The Neumann gap of an undecomino

· · · A ·
· · · B ·
C D E F G
H I J · ·
K · · · ·

With ∂ψ/∂n = 0 on the boundary of these 11 unit squares, the continuum −∇² has λ₁ = 0. Bound λ₂. Where does the comparison with a graph lose?

Bounds are rounded outwards (lower ones down, upper ones up). Widths come from the printed bounds.

Let m be the mean of ψ on a square. Over adjacent pairs, Σ(m − m′)² ≤ ∫|∇ψ|², and the variance within the squares is at most ∫|∇ψ|²/π². Adding the variances between and within them gives 1/λ₂ ≤ 1/a + 1/π², where a is the gap of the squares' graph Laplacian.

Dropping CH and DI leaves a tree. Join every pair of squares by its path. By Cauchy–Schwarz, 11/a is at most the largest total length of the paths through one link.

link | smaller side | sizes | each side's summed distances to it | total length
EJ | HIJK | 4, 7 | 6, 11 | 4×7 + 7×6 + 4×11 = 114
EF | ABFG | 4, 7 | 4, 13 | 4×7 + 7×4 + 4×13 = 108
IJ | HIK | 3, 8 | 3, 18 | 3×8 + 8×3 + 3×18 = 102
HI | HK | 2, 9 | 1, 26 | 2×9 + 9×1 + 2×26 = 79
BF | AB | 2, 9 | 1, 21 | 2×9 + 9×1 + 2×21 = 69
DE | CD | 2, 9 | 1, 18 | 2×9 + 9×1 + 2×18 = 63
HK | K | 1, 10 | 0, 35 | 10 + 35 = 45
AB | A | 1, 10 | 0, 30 | 10 + 30 = 40
CD | C | 1, 10 | 0, 27 | 10 + 27 = 37
FG | G | 1, 10 | 0, 23 | 10 + 23 = 33

So a ≥ 11/114 and λ₂ ≥ 0.0955. The full Laplacian has the diagonal (1, 2, 2, 3, 3, 3, 1, 3, 3, 2, 1). With 0.182 taken off it, the pivots are 0.818, 0.596, 1.82, 2.27, 2.38, 0.718, −0.575, 2.13, 1.63, 1.08, 0.0024. Only G's is negative, so a > 0.182 and λ₂ ≥ 0.178. From above, try a bilinear ψ with these corner values:

  ·   ·   ·  21  21   ·
  ·   ·   ·  19  18   ·
−12 −10  −4   9  14  15
−13 −11  −5   2  13  15
−15 −13  −6  −4   ·   ·
−16 −16   ·   ·   ·   ·

Summed from A to K, ∫|∇ψ|² = (40 + 354 + 30 + 222 + 732 + 516 + 16 + 48 + 268 + 220 + 34)/6 = 1240/3, ∫ψ² = (14062 + 8268 + 4776 + 2136 + 366 + 3498 + 7318 + 6108 + 2890 + 484 + 8116)/36 = 29011/18 and ∫ψ = 0. Without its mean, ψ gives λ₂ ≤ 0.257. On triangles of diameter h, Crouzeix–Raviart elements with Liu's correction, and conforming linear ones, give these lower and upper bounds:

h | edges | lower | upper | width/upper | time
1 | 76 | 0.203 | 0.260 | 22% | 10 ms
1/2 | 284 | 0.218 | 0.241 | 9.5% | 20 ms
1/4 | 1096 | 0.2243 | 0.2331 | 3.8% | 20 ms
1/8 | 4304 | 0.2268 | 0.2303 | 1.5% | 0.2 s (also bounding λ₃ to λ₆)

Test each step on an accurate normalized trial state, of energy 0.2286 (uncertified). Its Σ(m − m′)² is 0.185, which is 81% of that energy. Its means carry 98.3% of the norm, and their Rayleigh quotient on the graph is 0.188, against a ≈ 0.182. The largest jumps in m are 0.24 at EF, 0.19 at DE, 0.15 at BF and 0.12 at IJ.